Choosing N-representability conditions beyond P, Q and G: the valence electrons of VH₃⁻ with its V–H2, V–H3 and V–H4 bonds stretched to 1.90 Å

VH₃⁻, trigonal planar at the metal, with its V–H2, V–H3 and V–H4 bonds stretched from 1.68 to 1.90 Å. It lies in the xz plane. We keep 9 electrons in 9 localized ROHF/def2-SVP orbitals of the quartet, and freeze the other 18. Filled in the mean field: 1 = σ(V–H2), 2 = σ(V–H3), 3 = σ(V–H4). Half filled: 4 = dxy(V), 5 = dyz(V), 6 = d(V). Empty: 7 = s(V) − s(H2) − s(H3) − s(H4), 8 = d′(V), 9 = dxz(V).

H = Σ h_pq E_pq + ½ Σ (pq|rs)(E_pq E_rs − δ_qr E_ps), where E_pq = a_p†a_q + b_p†b_q, and a and b annihilate up and down electrons. Our bounds are for this finite model, defined by these rounded integrals, with h_pq = h_qp, (pq|rs) = (qp|rs) = (rs|pq) and all others zero. Repulsion integrals under 15 were replaced by their mean field. All energies are in millihartree.
h11 = −2256, h22 = −2256, h33 = −2256, h44 = −3260, h55 = −3260, h66 = −3155, h77 = −1898, h88 = −3177, h99 = −3165, h12 = −17, h13 = −17, h16 = −49, h17 = −31, h18 = −221, h23 = −17, h26 = −49, h27 = −30, h28 = 77, h29 = 166, h36 = −49, h37 = −30, h38 = 77, h39 = −166, h67 = −186, h78 = −37
(11|11) = 512, (11|22) = 175, (11|33) = 175, (11|44) = 283, (11|55) = 298, (11|66) = 281, (11|77) = 269, (11|88) = 300, (11|99) = 296, (22|22) = 512, (22|33) = 175, (22|44) = 294, (22|55) = 287, (22|66) = 281, (22|77) = 269, (22|88) = 297, (22|99) = 299, (33|33) = 512, (33|44) = 294, (33|55) = 287, (33|66) = 281, (33|77) = 269, (33|88) = 297, (33|99) = 299, (44|44) = 731, (44|55) = 675, (44|66) = 661, (44|77) = 313, (44|88) = 647, (44|99) = 647, (55|55) = 731, (55|66) = 661, (55|77) = 313, (55|88) = 647, (55|99) = 647, (66|66) = 672, (66|77) = 308, (66|88) = 607, (66|99) = 607, (77|77) = 268, (77|88) = 311, (77|99) = 311, (88|88) = 672, (88|99) = 644, (99|99) = 672
(17|17) = 42, (18|18) = 20, (27|27) = 42, (29|29) = 16, (37|37) = 42, (39|39) = 16, (45|45) = 28, (46|46) = 20, (48|48) = 26, (49|49) = 27, (56|56) = 20, (58|58) = 27, (59|59) = 26, (67|67) = 26, (68|68) = 25, (69|69) = 25
(11|17) = −88, (11|18) = −29, (11|27) = 15, (11|37) = 15, (11|78) = 29, (22|17) = 15, (22|18) = 17, (22|27) = −88, (22|28) = 15, (22|29) = 25, (22|37) = 15, (22|39) = 16, (22|79) = −25, (33|17) = 15, (33|18) = 17, (33|27) = 15, (33|29) = −16, (33|37) = −88, (33|38) = 15, (33|39) = −25, (33|79) = 25, (44|16) = 15, (44|17) = 21, (44|18) = 61, (44|26) = 18, (44|27) = 20, (44|28) = −34, (44|29) = −54, (44|36) = 18, (44|37) = 20, (44|38) = −34, (44|39) = 54, (44|67) = 94, (55|16) = 19, (55|17) = 19, (55|18) = 64, (55|26) = 16, (55|27) = 20, (55|28) = −29, (55|29) = −55, (55|36) = 16, (55|37) = 20, (55|38) = −29, (55|39) = 55, (55|67) = 94, (66|16) = 16, (66|17) = 20, (66|18) = 58, (66|26) = 16, (66|27) = 20, (66|28) = −29, (66|29) = −50, (66|36) = 16, (66|37) = 20, (66|38) = −29, (66|39) = 50, (66|67) = 93, (77|67) = 19, (88|16) = 18, (88|18) = 64, (88|26) = 18, (88|27) = 16, (88|28) = −32, (88|29) = −53, (88|36) = 18, (88|37) = 16, (88|38) = −32, (88|39) = 53, (88|67) = 85, (99|16) = 18, (99|17) = 18, (99|18) = 61, (99|26) = 18, (99|28) = −31, (99|29) = −55, (99|36) = 18, (99|38) = −31, (99|39) = 55, (99|67) = 85
(17|18) = 21, (27|29) = −18, (37|39) = 18

How cheaply can we bound the energy E of the lowest quartet to within 0.2? The variational 2-RDM (two-electron reduced density matrix) lower bound, or bootstrap, is a semidefinite program. Its unknowns are the one- and two-body moments (expectation values), and it minimizes ⟨H⟩ under conditions that the true state meets. The moments that it finds, the minimizer, need not be those of any state. They can be taken real, and averaged over spin rotations and the changes of orbitals' signs that leave H unchanged. For an open shell, averaging over rotations makes the program smaller but the bound weaker. We start with the sum rules ⟨N⟩ = 9, ⟨E_pq N⟩ = 9⟨E_pq⟩ and ⟨S²⟩ = 15/4, and with ⟨O†O⟩ ≥ 0 for every O that removes two electrons (the P condition), adds two (Q) or moves one (G). At each step we try further conditions, going on to larger ones, up to a limit, if none gains much. We shortlist them by their results, and from that list keep the cheapest that meets the target, or else the cheapest that gains at least half as much as the best.

For orbital 1, say, α1 = a1†a1, β1 = b1†b1, α1′ = 1 − α1, n1 = E11, m1 = 2 − n1, q1 = n1 − 1, S1 is its spin, and s1 and d1 project on single and double occupation. A configuration lists the number of electrons in each orbital. The upper bound comes from a trial state, here the lowest quartet eigenvector, at −12482.027. Its main configurations, with their weights rounded down, are 222111000 99.0%, 022111200 0.14%, 220111200 0.14%, 202111200 0.14%, 022111110 0.10%, 220111101 0.07%. Numbers are computed in floating point unless they are called proved. Proved bounds are rounded outwards. Unproved energies and gains can be off by 1 in their last digit, as we round them so that they add up. Working uses the printed numbers, an expectation value given without working uses the unrounded moments, and a 0 may be a small number rounded.

Step 1. P, Q and G give −12487.729, which leaves a gap of 5.702. We show a few of the moments, rounded, in units of 10⁻⁴. We mostly pick ones that differ a lot from the trial state's, or that a test below depends on.
moment | meaning | trial state | minimizer
d7 | orbital 7 doubly occupied | 44 | 125
n8 | electrons in d′(V) | 23 | 1147
n9 | electrons in dxz(V) | 31 | 1390
q6 | excess electrons in d(V) | −2 | −999
q5q6 | excess electrons in dyz(V) times excess electrons in d(V) | 0 | −501
S6·S7 | spin correlation of d(V) and orbital 7 | −1 | −99
E76 | an electron from d(V) to orbital 7 | −97 | −161
Against the trial state, the minimizer changes the terms of H that move no electrons by +24.78. Among the others, it saves most on moving an electron from d(V) to orbital 7 (−5.22), then an electron from σ(V–H2) to d′(V) (−2.40), then an electron from σ(V–H3) to dxz(V) (−2.23).

To find the numbered tests, we scan thousands of simple inequalities at the minimizer, and pick a few that it breaks, favouring short ones with a large estimated gain.

(1) The spin of orbital 7 can't pair fully with σ(V–H4) and d(V) at once. They have spin j ≤ 1, and its product with a spin ½ is at least −(j + 1)/2. So S7·(S3 + S6) ≥ −s7.
⟨s7 + S3·S7 + S6·S7⟩ = 25 + (−8) + (−99) = −82, which is impossible. The trial state gives 28.3.

(2) An orbital that is empty or doubly occupied acts as a spin ½ (Anderson's pseudospin), which adding a pair flips. W = ¼[(n6 − 1)(n7 − 1) − (E67² + E76²)] is a product of the pseudospins of d(V) and orbital 7. It is ¼ or −¾ if neither is singly occupied, and otherwise 0. So W ≤ ¼(1 − s6).
⟨¼(1 − s6) − W⟩ = ⟨¼ + ¼ q6 − ¼ s6 − ¼ q6n7 + ½ E76²⟩ = 2500 + ¼(−999) − ¼(8978) − ¼(74) + ½(−15) = −20.25, which is impossible. The trial state gives 1.4.

(3) X = −q5 − q6, or 2 less the electrons in dyz(V) and d(V), takes integer values, so X² ≥ X.
⟨X⟩ = ⟨−q5 − q6⟩ = −(−577) − (−999) = 1576
⟨X²⟩ = ⟨2 − s5 − s6 + 2 q5q6⟩ = 20000 − 9411 − 8978 + 2(−501) = 609
⟨½X(X − 1)⟩ = ½(609) − ½(1576) = −483.5, which is impossible. The trial state gives 1.7.

Erdahl's T1 condition is ⟨O†O + OO†⟩ ≥ 0 for any sum O of products of three annihilators. The three-body terms cancel. T2 is like T1, but for products of a creator followed by two annihilators. T2′ extends T2 by letting each of its two squares add its own single annihilators, on any of the same orbitals, to O. Braces limit O to some orbitals. Three sets in braces give the orbitals for each of O's three factors. Doublet or quartet limits O to that spin. We can ask that a few orbitals have a positive reduced density matrix, with only the electron numbers and spins that the other orbitals can complete. Its higher moments are new unknowns, shared with any other condition on those orbitals.
A condition's cost is its number of Lagrange multipliers: one for an equation or inequality, and r(r + 1)/2 for each spin block with r rows, which makes 10044 for P, Q and G. Its least eigenvalue is that of its matrix at the current minimizer, in the moments' units, with a row for each distinct product of operators. Its gain is the rise in the bound when we add it and solve again. A density matrix has a row for each allowed state. Higher moments are chosen to make the least eigenvalue as large as possible, even where kept conditions share them.
To search for good orbitals for a type of condition, we estimate the gains of many choices, solve with up to three of the most promising, and list the best. Other candidates may just take the orbitals of a numbered test. In all we solve with 16 conditions, and list 11.
condition | cost | least eigenvalue | gain
density matrix of {6,7} | 15 | −14 | 0.181
density matrix of {5,6} | 15 | −60 | 0.534
(2) for every choice of orbitals | 72 | – | 0.044
density matrix of {3,6,7} | 105 | −3.6 | 0.257
(1) for every choice of orbitals | 252 | – | 0.235
T2′ on {1,6,7}†{1,7}{1,8} | 480 | −43 | 0.383
density matrices of all pairs | 540 | −60 | 1.303
T1 on {2,3,7,8,9} | 875 | −49 | 0.899
T1 on {7,8,9}{1,3,7,9}{2,7,8,9} | 1217 | −61 | 1.390
quartet T2 on {1,3,6,7,9}†{1,7,8,9}{3,7,8,9} | 1275 | −58 | 0.721
quartet T2 on {2,3,6,7,9} | 1275 | −61 | 0.774
We keep the density matrices of all pairs, and the gap falls to 4.399.

Step 2.
moment | meaning | trial state | minimizer
n9 | electrons in dxz(V) | 31 | 398
s4 | dxy(V) singly occupied | 10000 | 9833
m3n9 | holes in σ(V–H4) times electrons in dxz(V) | 28 | 182
S4·S9 | spin correlation of dxy(V) and dxz(V) | 1 | 82
E76 | an electron from d(V) to orbital 7 | −97 | −198

(4) X = β2′ + α8 + α9 − α2′ − α3′ takes integer values, so X(X − 1) ≥ 0.
⟨½X(X − 1)⟩ = ⟨α2′ + α3′ − α2′β2′ + α2′α3′ − β2′α3′ − α2′α8 + β2′α8 − α2′α9 + β2′α9 − α3′α8 − α3′α9 + α8α9⟩ = 83 + 83 − 61 + 18 − 19 − 43 + 23 − 55 + 35 − 43 − 55 + 6 = −28, which is impossible. The trial state gives 19.2. Mixing in 28/47.2 ≈ 59% of the trial state would repair it, so alone it can close at most that much of the gap.

(5) While dxy(V) holds one electron, the other orbitals have spin 1 or 2, to make 3/2 in all. Then S4·S = ½(S² + S4² − (S − S4)²) is 5/4 or −¾. So S4·S ≤ (5/4) s4.
⟨S4·S⟩ = ⟨¾ s4 + S1·S4 + S2·S4 + S3·S4 + S4·S5 + S4·S6 + S4·S7 + S4·S8 + S4·S9⟩ = ¾(9833) + (−4) + 11 + 11 + 2422 + 2407 + (−2) + 64 + 82 ≈ 12366
⟨(5/4) s4 − S4·S⟩ = (5/4)(9833) − 12366 ≈ −75, which is impossible. The trial state gives 0.1.

(6) Let T = S4 + S5, the spin of dxy(V) and dyz(V), and R = S − T. They must couple to spin 3/2, so T·S = ½(S² + T² − R²) is 0 if T² = 0, and otherwise has these ranges: T² = ¾, −¾ to 5/4; T² = 2, −3/2 to 5/2. So 1 + 2 T² − 2 T·S ≥ 0.
⟨T·R⟩ = ⟨S1·S4 + S2·S4 + S3·S4 + S4·S6 + S4·S7 + S4·S8 + S4·S9 + S1·S5 + S2·S5 + S3·S5 + S5·S6 + S5·S7 + S5·S8 + S5·S9⟩ = −4 + 11 + 11 + 2407 + (−2) + 64 + 82 + 11 + 2 + 2 + 2409 + (−10) + 73 + 65 = 5121
With T·S = T² + T·R, ⟨1 + 2 T² − 2 T·S⟩ = ⟨1 − 2 T·R⟩ = 10000 − 2(5121) = −242, which is impossible. The trial state gives 0.5.

The stability condition is ⟨[O†, [H, O]]⟩ ≥ 0 for every combination O of the E_pq, which keeps N and S and so can't lower the energy.
We solve with 17 conditions, and list 12. From a long list like this one we also drop some at random, but never the best of all.
condition | cost | least eigenvalue | gain
(4) alone | 1 | – | 0.094
(5) alone | 1 | – | 0.021
(6) alone | 1 | – | 0.155
(5) for every choice of orbitals | 9 | – | 0.324
(6) for every choice of orbitals | 36 | – | 0.285
density matrices of {1,7,8}, {2,7,9}, {2,8,9} and {3,8,9} | 420 | −2.5 | 0.810
T2′ on {2,3}†{8,9}{2,3,9} | 520 | −20 | 0.232
T1 on {2,3,7,8,9} | 875 | −26 | 0.332
density matrix of {2,3,8,9} | 943 | −0.45 | 0.455
T1 on {7,8,9}{1,3,7,9}{2,7,8,9} | 1217 | −32 | 0.523
quartet T2 on {2,3,6,8}†{1,3,8,9}{2,3,7,8,9} | 1596 | −29 | 0.461
stability condition | 3321 | – | 0.000
We keep the density matrices of {1,7,8}, {2,7,9}, {2,8,9} and {3,8,9}, and the gap falls to 3.589.

Step 3.
moment | meaning | trial state | minimizer
d7 | orbital 7 doubly occupied | 44 | 88
n9 | electrons in dxz(V) | 31 | 375
q6 | excess electrons in d(V) | −2 | −177
s6 | d(V) singly occupied | 9994 | 9744
E76 | an electron from d(V) to orbital 7 | −97 | −223

(7) The spin of orbital 7 can't pair fully with d(V), d′(V) and dxz(V) at once. They have spin j ≤ 3/2. So S7·(S6 + S8 + S9) ≥ −(5/4) s7.
⟨(5/4) s7 + S6·S7 + S7·S8 + S7·S9⟩ = (5/4)(32) + (−20) + (−18) + (−20) = −18, which is impossible. The trial state gives 16.5.

(8) X = α5 + β5 + α6 + β6 − α1′ − 1 takes integer values, so X(X − 1) ≥ 0.
⟨½X(X − 1)⟩ = ⟨1 + 2 α1′ − α5 − β5 − α6 − β6 − α1′α5 − α1′β5 − α1′α6 − α1′β6 + α5β5 + α5α6 + β5α6 + α5β6 + β5β6 + α6β6⟩ = 10000 + 2(84) − 4939 − 4939 − 4911 − 4911 − 52 − 44 − 60 − 52 + 12 + 3216 + 1608 + 1608 + 3216 + 39 = −41, which is impossible. The trial state gives 1.5.

We solve with 19 conditions, and list 12.
condition | cost | least eigenvalue | gain
(8) alone | 1 | – | 0.067
(8) for every choice of orbitals | 252 | – | 0.078
density matrices of {3,7,9}, {5,7,8}, {6,7,8} and {6,7,9} | 420 | −3.5 | 0.411
quartet T2 on {1,2,6,7,8}†{2,7,9}{3,7,9} | 465 | −21 | 0.233
T1 on {2,3,7,8,9} | 875 | −17 | 0.177
density matrix of {6,7,8,9} | 943 | −1.1 | 0.583
T1 on {7,8,9}{1,3,7,9}{2,7,8,9} | 1217 | −20 | 0.246
quartet T2 on {3,6,7,8,9} | 1275 | −27 | 0.466
density matrices of {3,6,7,9} and {3,7,8,9} | 1886 | −1.2 | 1.124
T1 on {2,3,6,7,8,9} | 2695 | −36 | 0.400
stability condition | 3321 | – | 0.000
quartet T2 on {2,3,6,7,8,9}†{1,3,7,8,9}{2,3,7,8,9} | 4095 | −28 | 0.704
We keep the density matrix of {6,7,8,9}, and the gap falls to 3.006.

Step 4.
moment | meaning | trial state | minimizer
n8 | electrons in d′(V) | 23 | 211
n9 | electrons in dxz(V) | 31 | 336
m3n9 | holes in σ(V–H4) times electrons in dxz(V) | 28 | 145
S4·S9 | spin correlation of dxy(V) and dxz(V) | 1 | 71
E76 | an electron from d(V) to orbital 7 | −97 | −164
Against the trial state, the minimizer changes the terms of H that move no electrons by +12.88. Among the others, it saves most on moving an electron from d(V) to orbital 7 (−2.64), then a pair from σ(V–H4) to orbital 7 (−1.21), then an electron from σ(V–H4) to dxz(V) (−1.19).

(9) This tests the amplitude for moving an electron from σ(V–H3) to σ(V–H4) with the T1 operators u = a3b4a9, v = a2b4a9, w = a3a4b9 and x = a2a4b9, writing (u,v) for ⟨u†v + vu†⟩.
(u,u) = ⟨α3β4α9 + α3′β4′α9′⟩ = ⟨α3′ − α3′β4 − α3′α9 + β4α9⟩ = 67 − 38 − 42 + 47 = 34
(v,v) = ⟨α2β4α9 + α2′β4′α9′⟩ = ⟨α2′ − α2′β4 − α2′α9 + β4α9⟩ = 69 − 34 − 34 + 47 = 48
(w,w) = ⟨α3α4β9 + α3′α4′β9′⟩ = ⟨α3′ − α3′α4 − α3′β9 + α4β9⟩ = 67 − 33 − 30 + 47 = 51
(x,x) = ⟨α2α4β9 + α2′α4′β9′⟩ = ⟨α2′ − α2′α4 − α2′β9 + α4β9⟩ = 69 − 38 − 20 + 47 = 58
(u,v) = ⟨−a3†a2 + a3†a2β4 + a3†a2α9⟩ = −11 + 19 + 16 = 24
(u,w) = ⟨−a4†b9†b4a9⟩ = 47
(u,x) = 0
(v,w) = 0
(v,x) = ⟨−a4†b9†b4a9⟩ = 47
(w,x) = ⟨−a3†a2 + a3†a2α4 + a3†a2β9⟩ = −11 + 6 + 2 = −3
For O = 4u − 3v − 3w + 2x, (O,O) = 16(34) + 9(48) + 9(51) + 4(58) − 24(24) − 24(47) + 16(0) + 18(0) − 12(47) − 12(−3) = −565, which is impossible. The trial state gives 479. So alone it can close at most 565/1044 ≈ 54% of the gap.

We solve with 15 conditions, and list 12.
condition | cost | least eigenvalue | gain
(9) alone | 1 | – | 0.006
density matrix of {3,7,8,9} | 943 | −0.73 | 0.512
density matrices of {3,6,7,9} and {3,7,8,9} | 1886 | −0.73 | 0.779
density matrices of {1,2,3,7} and {3,7,8,9} | 1886 | −0.73 | 0.715
T2′ on {2,6,7,8}†{2,7,9}{3,7,8} | 3768 | −17 | 0.217
quartet T2 on {1,2,3,6,7,8}†{1,3,7,8,9}{2,3,7,8,9} | 4095 | −22 | 0.477
T1 on {1,2,3,6,7,8,9} | 6958 | −25 | 0.624
T2 on {2,3,6,7,8,9}†{2,3,7}{3,7,8,9} | 8745 | −24 | 0.384
quartet T2 on {1,2,3,6,7,8,9} | 10878 | −29 | 0.792
T1 on {1,2,3,4,6,7,8,9} | 15792 | −32 | 0.650
T2 on {1,3,6,7,8}†{1,3,7,8,9}{2,3,6,7,9} | 25675 | −32 | 0.593
T2′ on {1,2,3,6,7,8,9}†{2,3,7,9}{6,7,8,9} | 26341 | −40 | 1.092
We keep the density matrices of {3,6,7,9} and {3,7,8,9}, and the gap falls to 2.227.

Step 5.
moment | meaning | trial state | minimizer
n8 | electrons in d′(V) | 23 | 167
n9 | electrons in dxz(V) | 31 | 229
s5 | dyz(V) singly occupied | 10000 | 9900
E76 | an electron from d(V) to orbital 7 | −97 | −159
E72² | a pair from σ(V–H3) to orbital 7 | −754 | −975

We solve with 9 conditions, and list 7.
condition | cost | least eigenvalue | gain
density matrices of {1,6,7}, {1,6,8}, {4,6,7} and {5,7,8} | 420 | −1.8 | 0.077
density matrix of {1,6,7,8} | 943 | −0.33 | 0.379
quartet T2 on {1,2,6,7,8,9} | 4095 | −18 | 0.237
T2′ on {1,2,3,6,7,8,9}†{2,3,7,9}{6,7,8,9} | 26341 | −26 | 0.505
all of T1 | 32490 | −26 | 0.410
T2′ on {1,2,3,6,7,8,9}†{1,2,3,6,7,9}{1,2,3,6,7,9} | 41076 | −42 | 1.418
quartet T2 | 52650 | −20 | 0.393
We keep T2′ on {1,2,3,6,7,8,9}†{1,2,3,6,7,9}{1,2,3,6,7,9}, and the gap falls to 0.809.

In one more step we solve with 5 conditions, but the one that we would keep narrows the gap by only 5%. We stop without it.

These five additions cost 44865, and fall short of the target. Leaving out each addition in turn would lose 0.063, 0.090, 0.100, 0.087 and 1.418. For comparison, P, Q and G would leave 3.077 with all of T1 at a cost of 32490, or 0.455 with all of T2′ at a cost of 332028.

For the member of the multiplet with Sz = S, which S₊ annihilates, instead of the average over rotations, P, Q and G alone would cost 29151 and leave an energy gap of 1.977.

For the conditions that we kept, the Lagrange multipliers write H as a constant plus terms with nonnegative expectation values (a sum-of-squares certificate, too long to print). Rounding them and the trial state, checking in exact arithmetic and rounding the result outwards proves −12482.837 ≤ E ≤ −12482.026.
Evaluating the certificate in the trial state shows where the remaining gap is, rounded so as to add up: 0.114 in P, 0.119 in Q, 0.166 in G, 0.012 in the density matrices of all pairs, 0.027 in the density matrices of {1,7,8}, {2,7,9}, {2,8,9} and {3,8,9}, 0.015 in the density matrix of {6,7,8,9}, 0.030 in the density matrices of {3,6,7,9} and {3,7,8,9} and 0.326 in T2′ on {1,2,3,6,7,8,9}†{1,2,3,6,7,9}{1,2,3,6,7,9}.